Rydberg blockade on a ring of 9, at detuning Δ = 1

9 atoms are numbered around a ring, and first and second neighbours are blockaded. No such pair may be doubly excited. In units of half the Rabi frequency, H = −Σ σˣᵢ − Δk on the allowed configurations, where k counts excited atoms and Δ = 1. Bound the lowest energy E₀.

Bounds, including those on Hψ/ψ, ⟨k⟩ and the cliques' levels, are rounded outwards (lower ones down, upper ones up). Widths come from the printed bounds.

Keeping the blockade only inside the cliques {1,8,9}, {2,3,4}, {5,6,7} enlarges the space, which can only lower the energy. Each clique is then a superatom whose drive grows as √size, with lowest level −(1 + √(1 + 4×3))/2 > −2.303, so E₀ ≥ −3×2.303 = −6.909.

Off-diagonal elements are ≤ 0, so E₀ ≥ min Hψ/ψ for any ψ > 0 (Barta). The N(k) configurations with k excitations leave at most F(k) atoms free to be excited. Take ψ = 0.77ᵏ. Then Hψ/ψ (last column) is lowest for an excited set that leaves the most free:
k | N | such a set | its free atoms | F | −k/0.77 − k − 0.77F ≥
0 | 1 | {} | {1…9} | 9 | −6.93
1 | 9 | {1} | {4,5,6,7} | 4 | −5.38
2 | 18 | {1,4} | {7} | 1 | −5.37
3 | 3 | {1,4,7} | {} | 0 | −6.9
So this ψ gives E₀ ≥ −6.93. From above, ψ = 0.7ᵏ weights the rows by N×0.49ᵏ ≈ 1, 4.41, 4.32, 0.353. The unrounded weights give ⟨k⟩ ≥ 1.399, so E₀ ≤ −(1 + 2/0.7)⟨k⟩ ≤ −5.39.

Now let ψ be any function of k. Barta gives E₀ ≥ −5.69 if every ratio r(k) = ψ(k+1)/ψ(k) has F(k)r(k) ≤ 5.69 − k − k/r(k−1). Rounding each down:
  r(0) = 5.69/9 → 0.6322
  r(1) = (5.69 − 1 − 1/0.6322)/4 → 0.777
  r(2) = (5.69 − 2 − 2/0.777)/1 → 1.1159
and finally 5.69 − 3 − 3/1.1159 ≈ 0.0016 ≥ 0. This is a tridiagonal eigenproblem with squared off-diagonals (k+1)F(k) = 9, 8, 3. Rayleigh's upper bound replaces F(k) by its mean (k+1)N(k+1)/N(k), giving 9, 2²×18/9 ≈ 8.00, 3²×3/18 ≈ 1.50.

Barta's and Rayleigh's bounds, each optimized separately, with parameters counted after symmetry and widths relative to the 2.5067 that driving provably gains below −3:
  ψ(k), from the two tridiagonal eigenvalues (3 parameters): [−5.6897, −5.4580], 9.2%
  × a factor per free atom (4 parameters): [−5.50671, −5.50670], <0.001%
  eigenvector (all 31 configurations): [−5.50671, −5.50670]

Eigenvectors also give E₀ ≥ −5.1389 at Δ = 0.75 and −5.9147 at 1.25. By concavity in Δ, the ground state's ⟨k⟩ lies between 4(5.5067 − 5.1389) = 1.4712 and 4(5.9147 − 5.5067) = 1.632.